The number of promoted electrons in B₂H₄ from energy bounds alone

B₂H₄ has the twofold axis z along its middle bond, and its two ends twisted by τ from the planar (yz) form. It has B–H = 1.21 Å, B–B = 1.64 Å, ∠HBB = 122° and τ = 90°. Ĥ is the Coulomb Hamiltonian of 10 electrons (4 more are frozen) in 9 orbitals: 2a² 2b₁² 1b₂² 1b₃² 3a² of Hartree–Fock (RHF) in cc-pVDZ, and the lowest 4 of the 7 virtual combinations closest to the STO-3G space. Its rounded integrals define a finite-basis problem, not the continuum one. Energies are in mEh, with totals counted from E(RHF) = −51.636 Eh. The Fock levels are 2a −741 (68% on B), 2b₁ −627 (52% on H), 1b₂ −489, 1b₃ −489, 3a −437 (78% on B), 2b₂ 200, 2b₃ 200, 3b₁ 616 (61% on B) and 4a 667 (54% on B). Percentages are uncertified weights of orbitals on sets of like atoms and, below, of vectors in excitations i → a of the RHF determinant (only the largest are listed).

ψ is the lowest of 1368 ¹A states (in D₂), and A is the number of promoted electrons, the total occupation of the orbitals that RHF leaves empty. Operators are projected on these states. Enclose ⟨A⟩ in ψ from the concavity of the lowest energy of Ĥ + λA, using a sharp floor under the second level and these trial states, found anew at each λ in fixed orbitals: configuration interaction truncated by excitation rank. Bounds are rounded outwards. Widths are taken from the printed bounds; other table entries, intermediate steps and diagnostics use unrounded values.

As exceptions, the worked example's bounds on ⟨A⟩, its δ, each λ* and ratios quoted in the text come from the printed numbers. The Ritz bound U is rounded up, and Temple's L down.

The RHF value is 0. A's spectrum lies between A₋ = 0 and A₊ = 8. With ψ as a trial state, the lowest ¹A level of Ĥ + λA obeys E₀(λ) ≤ E₀(0) + λ⟨A⟩. So ⟨A⟩ is enclosed by a Ritz bound U ≥ E₀(0) and Temple's L = E − σ²/(β − E) ≤ E₀(±λ), where E and σ are a trial state's mean energy and spread. β is the second level (at λ = 0, 48% 1b₂ → 2b₂) rounded down, and is proved by an untimed Cholesky factorization after lifting the lowest state. λ is in mEh.

CISDT (276 functions) has U = −25.76. At λ = 200, L = −20.216 − 22.948²/(482 + 20.216) ≈ −21.27, so ⟨A⟩ ≥ (−21.27 + 25.76)/200 ≈ 0.022. At λ = −100, L = −30.054 − 34.877²/(167 + 30.054) ≈ −36.23, so ⟨A⟩ ≤ (−25.76 + 36.23)/100 ≈ 0.105.
λ | E | σ | β | L | ⟨A⟩
−500 | −676.68 | 197 | −798 | none | –
−200 | −36.62 | 44.0 | 11 | −77.21 | ≤ 0.258
−100 | −30.05 | 34.9 | 167 | −36.23 | ≤ 0.105
−50 | −27.72 | 32.0 | 220 | −31.85 | ≤ 0.122
−20 | −26.51 | 30.5 | 252 | −29.85 | ≤ 0.205
0 | −25.76 | 29.6 | 273 | −28.69 | –
50 | −24.09 | 27.5 | 326 | −26.26 | ≥ −0.010
100 | −22.63 | 25.8 | 378 | −24.30 | ≥ 0.014
200 | −20.22 | 22.9 | 482 | −21.27 | ≥ 0.022
500 | −15.38 | 17.3 | 790 | −15.75 | ≥ 0.020
1000 | −11.04 | 12.4 | 1297 | −11.16 | ≥ 0.014

Summed over excited states, the uncertified curvature −E₀″(0) is χ = 2×0.0717²/762 (55% 3a → 4a) + 2×0.0888²/906 (29% 2b₁ → 3b₁) + 2×0.0755²/1180 (27% 2a 2b₁ → 2b₂ 2b₃) + 2×0.0729²/1469 (12% 1b₂ 1b₃ → 3b₁ 4a) + … ≈ 0.000121. If the uncertainty δ = U − L(0) = 2.93 and χ stayed constant, ±λ would give a width of 2δ/λ + χλ, which is least, 0.053, at λ* = √(5.86/0.000121) ≈ 220. At the two best λ, though, E − L is 1.0 and 6.2. Of the actual 0.083, rounding aside, about 74% comes from the errors of L, 20% from curvature and the rest from the error of U. Upper bounds E cannot replace L: doing so at λ = ±10 would claim [0.03554, 0.03666], and miss the true 0.03755.

For each trial space, trying round λ in a range set by λ*, the excitation gap and A's spread, and with the width in units of 0.0375, the distance from RHF's 0 to the uncertified true 0.0375:
trial | dimension | ms each | δ | λ* | best λ tried | lower | upper | width
RHF | 1 | <0.1 | 150 | 1600 | 2000, −100 | A₋ | 2.4 | 64
CISD | 66 | 0.9 | 4.3 | 270 | 200, −100 | 0.01 | 0.14 | 3.5
CISDT | 276 | 5 | 2.9 | 220 | 200, −100 | 0.022 | 0.105 | 2.2
CISDTQ | 717 | 49 | 0.050 | 29 | ±20 | 0.0342 | 0.0419 | 0.21
CISDTQ5 | 1116 | 260 | 0.017 | 17 | ±20 | 0.0356 | 0.0399 | 0.11
CISDTQ56 | 1322 | 320 | 0.00012 | 1.4 | ±2 | 0.03736 | 0.03774 | 0.010

From CISDT to CISDTQ56, δ shrinks 24000-fold and the width 220-fold. Every other configuration has A ≥ 1, so the RHF determinant has a weight of at least 0.96226 in ψ. The largest changes of occupation from RHF are 2a −0.010, 2b₁ −0.010, 2b₂ +0.010, 2b₃ +0.010 and 4a +0.009 (uncertified).

Varying B–B, with new orbitals but λ kept near its best value above, CISDTQ56 gives:
B–B | RHF value | β − U | δ | λ | lower | upper
1.40 Å | 0 | 312 | 0.00033 | ±2 | 0.04865 | 0.04932
1.64 Å | 0 | 299 | 0.00012 | ±2 | 0.03736 | 0.03774
1.90 Å | 0 | 296 | 4.0×10⁻⁵ | ±1 | 0.04123 | 0.04146
2.20 Å | 0 | 290 | 6.5×10⁻⁵ | ±1 | 0.06299 | 0.06340
2.60 Å | 0 | 285 | 0.00014 | ±1 | 0.11379 | 0.11475

So ⟨A⟩ is lower at 1.64 Å than at any other value shown.